The Hartree–Fock weight in CaCl⁻, from energy moments

CaCl⁻ has a bond of 2.56 Å, with z pointing from Ca to Cl. Ĥ is the Coulomb Hamiltonian of 10 electrons (28 more are frozen) in 8 orbitals: 9σ² 10σ² 4π⁴ 11σ² of Hartree–Fock (RHF) in def2-TZVP, and the 3 virtual combinations closest to the ANO-RCC-MB space. Its rounded integrals define a finite-basis problem, not the continuum one. Energies are in mEh, with totals counted from E(RHF) = −1136.369 Eh. The Fock levels are 9σ −850 (91% on Cl), 10σ −284 (96% on Cl), 4π −261 (98% on Cl), 11σ −25 (99% on Ca), 5π 204 (98% on Ca) and 12σ 286 (91% on Ca). Percentages are uncertified weights of orbitals on atoms and, below, of vectors in excitations i → a of the RHF determinant (only the largest are listed).

ψ is the lowest of 328 ¹A₁ states (in C₂v), with energy E₀. Bound w = |⟨Φ|ψ⟩|², for the RHF determinant Φ, from its Lanczos coefficients a_k (diagonal) and b_k, which encode its energy moments, and a sharp floor under the second level. Bounds are rounded outwards. Widths are taken from the printed bounds; other table entries, intermediate steps and diagnostics use unrounded values.

As exceptions, (V/D)², the share of the variance and the share of the slack come from the printed numbers.

The second ¹A₁ level (86% 11σ → 12σ), rounded down, is β = 174. A verified Cholesky factorization of Ĥ − β plus a rank-one term proves that only ψ lies below it (this step needs the whole matrix, and is not timed below). So w is Φ's whole weight below 174. These are the heaviest excitations in ψ, each with the norm V and mean energy D of its part of ĤΦ, and the first-order weight (V/D)² (all uncertified):
excitation | coupling V | energy D | (V/D)² | weight in ψ
11σ² → 5π² | 59 | 208 | 0.080 | 0.062
11σ² → 12σ² | 25 | 381 | 0.0043 | 0.0026
4π 11σ → 5π 12σ | 20 | 455 | 0.0019 | 0.0014
11σ → 12σ | 0 | – | 0 | 0.0014
10σ 11σ → 5π² | 11 | 412 | 0.00071 | 0.00049

Their V² make up 73% of the variance, b₁² = 79.83². With a₁ = 0, Cantelli's inequality gives w ≥ 174²/(174² + 79.83²) ≈ 0.826. Next, a₂ = 575.37, so the Ritz values are 287.685 ∓ √(287.685² + 79.83²) = −10.87 and 586.24. As E₀ is below the first, averaging (Ĥ − 586.24)² in Φ gives w ≤ (79.83² + 586.24²)/597.11² ≈ 0.982 (Gauss). For the other side, the pivots of the Lanczos matrix minus β start from d₁ = −174, with d₂ = 575.37 − 174 + 79.83²/174 = 438.0. Closing the chain with a* = β + b₂²/d₂ = 174 + 576.06²/438.0 = 931.6 makes β an eigenvalue, with the levels −25.1, 174 and 1358.1 (Gauss–Radau) and the lowest eigenvector (1, −0.3147, 0.1895). No spectrum with these moments has less weight below β (Chebyshev–Markov–Stieltjes), so w ≥ 1/(1 + 0.3147² + 0.1895²) ≈ 0.881.

Repeating this for 10 steps (2 ms to find a_k and b_k), the lowest levels also enclose E₀ (Lehmann, Ritz). The last column uses the uncertified w = 0.93005:
k | a_k | b_k | d_k | a* | E₀ ≥ | E₀ ≤ | w ≥ | w ≤ | width/(1 − w)
1 | 0 | 80 | −174 | 137 | −36.7 | 0 | 0.826 | 1 | 2.5
2 | 575 | 576 | 438 | 932 | −25.2 | −10.8 | 0.881 | 0.982 | 1.4
3 | 1597 | 666 | 665 | 840 | −21.6 | −16.5 | 0.905 | 0.955 | 0.71
4 | 1944 | 1130 | 1104 | 1330 | −20.3 | −17.9 | 0.916 | 0.943 | 0.39
5 | 2857 | 1468 | 1526 | 1586 | −19.7 | −18.5 | 0.923 | 0.938 | 0.21
6 | 3279 | 1805 | 1693 | 2098 | −19.43 | −18.84 | 0.9259 | 0.9346 | 0.12
7 | 3963 | 1905 | 1864 | 2120 | −19.32 | −18.99 | 0.9275 | 0.9327 | 0.074
8 | 4152 | 1927 | 2032 | 2001 | −19.25 | −19.07 | 0.9285 | 0.9315 | 0.043
9 | 3615 | 1557 | 1615 | 1676 | −19.210 | −19.128 | 0.9291 | 0.9308 | 0.024
10 | 3609 | 1619 | 1934 | 1530 | −19.187 | −19.147 | 0.92955 | 0.93038 | 0.012

At k = 3, 50% of the slack is in the lower bound, whose spectrum puts 0.089 at 174. The true second level has 0.015, and the heaviest excited levels have 0.015 at 174 (86% 11σ → 12σ), 0.041 at 219 (80% 11σ² → 5π²) and 0.0057 at 373 (53% 11σ² → 12σ²), uncertified. Lowering β to 77 or 19 would leave w ≥ 0.779 or 0.372. Knowing E₀ = −19.16 would give Eckart's w ≥ 174/193.16 ≈ 0.900, and Gordon's w ≤ 1/(1 + (19.16/79.83)²) ≈ 0.946, and then [0.918, 0.935] at k = 2, [0.9261, 0.9322] at k = 3 and [0.9283, 0.9311] at k = 4.

Varying Ca–Cl, with new orbitals each time:
Ca–Cl | b₁ | a₂ | b₂ | β | w ≥ (Cantelli) | w at k = 2 | w later | heaviest excitation
2.20 Å | 80 | 576 | 571 | 169 | 0.816 | [0.875, 0.982] | [0.9308, 0.9339] at k = 8 | 6.0% 11σ² → 5π²
2.56 Å | 80 | 575 | 576 | 174 | 0.826 | [0.881, 0.982] | [0.9285, 0.9315] at k = 8 | 6.2% 11σ² → 5π²
3.00 Å | 79 | 513 | 518 | 167 | 0.817 | [0.872, 0.978] | [0.9236, 0.9286] at k = 7 | 6.6% 11σ² → 5π²
3.50 Å | 77 | 407 | 411 | 154 | 0.801 | [0.856, 0.968] | [0.9200, 0.9246] at k = 7 | 6.8% 11σ² → 5π²
4.10 Å | 75 | 305 | 268 | 142 | 0.783 | [0.846, 0.949] | [0.9163, 0.9214] at k = 6 | 6.9% 11σ² → 5π²